A strict-correlation bound on the ground state of six electrons hopping on 12 sites of a triangular lattice

A finite lattice model has six spin-polarized electrons, at most one per site. Along two unit vectors at 60°, the sites are A (4,0), B (5,0), C (1,1), D (4,1), E (0,2), F (1,2), G (2,2), H (3,2), J (4,2), K (0,3), L (1,3), M (2,3):

        A B
   C     D
  E F G H J
   K L M

The Coulomb pair energy 60/r is rounded to w = 60, 35, 30, 23, 20, 17, 17, 15, 14 at squared distances r² = 1, 3, 4, 7, 9, 12, 13, 16, 19. An attraction −w to each of D, E and H (−90 on the site itself) gives the rounded site energies v = A −112, B −104, C −103, D −167, E −127, F −113, G −125, H −170, J −135, K −100, L −93, M −113. With n_i counting the particles on site i, the Hamiltonian is Ĥ = T + Σ v_i n_i + W, where W is the total repulsion and T hops with amplitude −t = −3 along the bonds AB, AD, BD, CE, CF, DH, DJ, EF, EK, FG, FK, FL, GH, GL, GM, HJ, HM, KL, LM. E₀ is its lowest eigenvalue.

Bounds are rounded outwards (lower ones down, upper ones up). Gaps come from the printed numbers.

The pair energies are
   B  C  D  E  F  G  H  J  K  L  M
A 60 23 60 17 23 30 35 30 17 20 23
B    17 60 14 17 23 30 35 14 17 20
C       20 60 60 35 23 17 35 30 23
D          17 23 35 60 60 17 23 30
E             60 30 20 15 60 35 23
F                60 30 20 60 60 35
G                   60 30 35 60 60
H                      60 23 35 60
J                         17 23 35
K                            60 30
L                               60

Upper bounds. Without hopping, the best configuration (list of occupied sites) is BCDEHM, with repulsion 477 and site energy −784, so E₀ ≤ −307. A trial vector from diagonalizing 924 states gives E₀ ≤ −314.78, with ⟨n⟩ = A 0.13, B 0.86, C 0.97, D 0.87, E 0.96, F 0.04, G 0.06, H 0.87, J 0.28, K 0.08, L 0.26, M 0.62. Gaps are relative to the 7.78 that hopping gains.

Lower bounds. For any potential u, Ĥ = (T + Σ (v_i + u_i) n_i) + (W − Σ u_i n_i). The first part describes free fermions, and is at least the sum of its lowest filled levels, which are rounded down here. The second is classical, and is at least its minimum over the 924 configurations.
1. Take u = 0. The filled levels sum to −172.66 − 165.54 − 134.53 − 128.87 − 126.27 − 113.09 = −840.96. The classical minimum is 396, at ABCJKM. So E₀ ≥ −444.96 (gap 1673%).
2. Take u = −v, which leaves bare hopping. The filled levels sum to −10.71 − 8.00 − 5.53 − 2.60 − 0.67 + 1.45 = −26.06. The classical minimum is 477 − 784 = −307, at BCDEHM. So E₀ ≥ −333.06 (gap 235%).
3. Take the mean field of the trial occupations, Σ_{j≠i} w_ij ⟨n_j⟩, rounded and shifted: u = (64, 5, 6, 52, 0, 90, 94, 53, 60, 43, 44, 35). The filled levels sum to −127.54 − 119.98 − 113.52 − 98.57 − 96.81 − 78.30 = −634.72. The classical minimum is 517 − 403 = 114, at ADFGJK. So E₀ ≥ −520.72 (gap 2647%).
4. Maximize over u, which is Kohn–Sham theory with the strictly correlated functional, and round: u = (13.5, 4, 6, 65.5, 21, 26, 35, 71, 35.5, 6, 0, 16). The filled levels sum to −108.63 − 108.15 − 103.67 − 100.79 − 96.75 − 96.57 = −614.56. The classical minimum is 471 − 177.5 = 293.5, at ADEFJM (tied with ADEGJK, ADEJKM, BCDEHL, BCDEHM, BCDHKM, BCEHJL and BEGHJK). So E₀ ≥ −321.06 (gap 81%).

Before u is rounded, mixtures of the free ground states and of the classical minima share one density, A 0.35, B 0.65, C 0.61, D 0.59, E 0.91, F 0.13, G 0.15, H 0.65, J 0.76, K 0.35, L 0.42, M 0.43 (uncertified). The gap of 6.28 has two sources: the trial vector lies 3.65 above step 4's sum of levels and 2.63 above its classical minimum. Eight of the vector's likeliest configurations are
configuration | repulsion W | Σu | W − Σu above its minimum | probability
BCDEHM | 477 | 183.5 | 0 | 0.384
BCDEHL | 461 | 167.5 | 0 | 0.165
BCDEJM | 446 | 148 | 4.5 | 0.066
BCEHJL | 431 | 137.5 | 0 | 0.050
ACDEHM | 494 | 193 | 7.5 | 0.039
BCEHJM | 452 | 153.5 | 5 | 0.032
BCDEGH | 504 | 202.5 | 8 | 0.032
ACDEJM | 453 | 157.5 | 2 | 0.029

Changing the hopping, with u optimized anew and each gap relative to that hopping's gain:
t | E₀ ≥, with u = 0 | E₀ ≥, best u | E₀ ≤ | gap
1 | −441.5 | −309.17 | −308.02 | 113%
3 | −445.0 | −321.06 | −314.78 | 81%
10 | −476.6 | −373.77 | −358.02 | 31%
30 | −610.0 | −532.22 | −513.20 | 9.2%
100 | −1202.3 | −1126.26 | −1105.66 | 2.6%